Classical spins with off-diagonal, pseudo-dipolar and single-ion terms on the triangular lattice, with J₁, Γ₁, P₂ and A

The infinite triangular lattice consists of the integer points (x, y), with metric R² = x² + xy + y². Each site has a classical unit vector S in three dimensions, and each pair of class 1 has the energy J₁ S·S′ − Γ₁ n_αn_β(S_αS′_β + S_βS′_α) and each pair of class 2 has the energy P₂(n·S)(n·S′). For the separation (x, y) from S to S′, n is the shortest integer vector along (x + y, −x, −y), and α, β are the axes on which n is not zero. Each site adds A(S_x + S_y + S_z)².

class | R² | example | pairs per site
1 | 1 | (0,0) to (1,0) | 3
2 | 3 | (0,0) to (1,1) | 3

Bound the ground-state energy per site, E₀, for (J₁, Γ₁, P₂, A) = (5, 2, −1, −3), (6, 4, 1, −1), (3, 6, −2, 1) and (−4, −3, −2, 1).

Decimal bounds are rounded outwards (lower ones down, upper ones up). Gaps come from the printed bounds.

The Luttinger–Tisza method relaxes |S| = 1 on every site to ⟨|S|²⟩ = 1 on average. The energy is then a quadratic form in Fourier modes, so E₀ ≥ min λ(k), where λ is the lowest eigenvalue of Λ = ½ Σ M e^(ik·r), summed over the separations r, with M the matrix of a bond S·MS′ (and twice the single-ion matrix at r = 0). Here k·r = ux + vy. The nonzero upper entries are
Λ(x,x) = J₁(cos u + cos(u−v) + cos v) + P₂(cos(2u−v) + 4cos(u+v) + cos(u−2v)) + A
Λ(x,y) = Γ₁ cos u − P₂(2cos(2u−v) + 2cos(u+v) − cos(u−2v)) + A
Λ(x,z) = Γ₁ cos v + P₂(cos(2u−v) − 2cos(u+v) − 2cos(u−2v)) + A
Λ(y,y) = J₁(cos u + cos(u−v) + cos v) + P₂(4cos(2u−v) + cos(u+v) + cos(u−2v)) + A
Λ(y,z) = Γ₁ cos(u−v) − P₂(2cos(2u−v) − cos(u+v) + 2cos(u−2v)) + A
Λ(z,z) = J₁(cos u + cos(u−v) + cos v) + P₂(cos(2u−v) + cos(u+v) + 4cos(u−2v)) + A

Symmetric points of the zone, with some exact eigenvalues, are:
k₁ = (0°, 0°): 3J₁ + 2Γ₁ + 3A, 3J₁ − Γ₁ + 9P₂ (×2)
k₂ = (180°, 0°): −J₁ − Γ₁ − 9P₂, and two more
k₃ = (−120°, 120°): (6A − 3J₁ − 2Γ₁)/2, (Γ₁ + 18P₂ − 3J₁)/2 (×2)

For (5, 2, −1, −3), the largest singular value of M is 7 in class 1 and 6 in class 2, and the single-ion term is at least −9, so term by term E₀ ≥ −3·7 − 3·6 − 9 = −48.
In floating point, λ = 4, −15.6569, −37/2 at the symmetric points. The least found is −37/2, at k₃. A grid of N steps along each reciprocal period misses at most B(2π/N)²/8, where B sums bounds on Λ's second derivatives in those phases. With B = 108, the grids N = 8, 64, 8192 (refined only where needed, in interval arithmetic) have the least λ = −18.0504, −18.4918, −18.5000, and so prove E₀ ≥ −26.4, −18.63, −18.5001.
Coplanar spins, optimized in the 34-site cell with periods (1,1), (17,−17) (directions not listed), have energies per site, coupling by coupling, of (−7.39141, −0.76487, −3.93901, −5.03779) and E ≤ −17.1330. So −18.5001 ≤ E₀ ≤ −17.1330. Relative to the size of the upper bound, the gaps were 180% (terms) and 8.0% (Luttinger–Tisza).

For (6, 4, 1, −1), the largest singular value of M is 10 in class 1 and 6 in class 2, and the single-ion term is at least −3, so term by term E₀ ≥ −3·10 − 3·6 − 3 = −51.
Here λ = 23, −19, −16 at the symmetric points. The least found is −19, at k₂. With B = 120, the grids N = 8, 64, 8192 each have the least λ = −19, and so prove E₀ ≥ −28.3, −19.15, −19.0001.
Collinear spins with periods (1,0), (−1,2), pointing along [−1,1,0] at (0,0); [1,−1,0] at (0,1), have energies (−6, −4, −9, 0) and E = −19. So −19.0001 ≤ E₀ ≤ −19. The gaps were 168% (terms) and 0.00053% (Luttinger–Tisza, all from the grid and rounding).

For (3, 6, −2, 1), the largest singular value of M is 9 in class 1 and 12 in class 2, and the single-ion term is at least 0, so term by term E₀ ≥ −3·9 − 3·12 = −63.
Here λ = −15, −7.6847, −39/2 at the symmetric points. The least found is −20.4519, at k = (−109.6°, 109.6°). With B = 196, the grids N = 8, 64, 8192 have the least λ = −17.5887, −20.3896, −20.4519, and so prove E₀ ≥ −32.8, −20.63, −20.4520. The eigenvector there is linearly polarized.
Noncoplanar spins, optimized in the 35-site cell with periods (1,1), (−17,18) (directions not listed), have energies (−3.8114, 1.6441, −17.4991, 0.0054) and E ≤ −19.6610. So −20.4520 ≤ E₀ ≤ −19.6610. The gaps were 220% (terms) and 4.0% (Luttinger–Tisza).

For (−4, −3, −2, 1), the largest singular value of M is 7 in class 1 and 12 in class 2, and the single-ion term is at least 0, so term by term E₀ ≥ −3·7 − 3·12 = −57.
Here λ = −27, −7.4853, −27/2 at the symmetric points. The least found is −27, at k₁. With B = 188, the grids N = 8, 64, 8192 each have the least λ = −27, and so prove E₀ ≥ −41.5, −27.23, −27.0001.
Parallel spins along (1,−1,0) have energies (−12, 3, −18, 0) and E = −27. So −27.0001 ≤ E₀ ≤ −27. The gaps were 111% (terms) and 0.00037% (Luttinger–Tisza, all from the grid and rounding).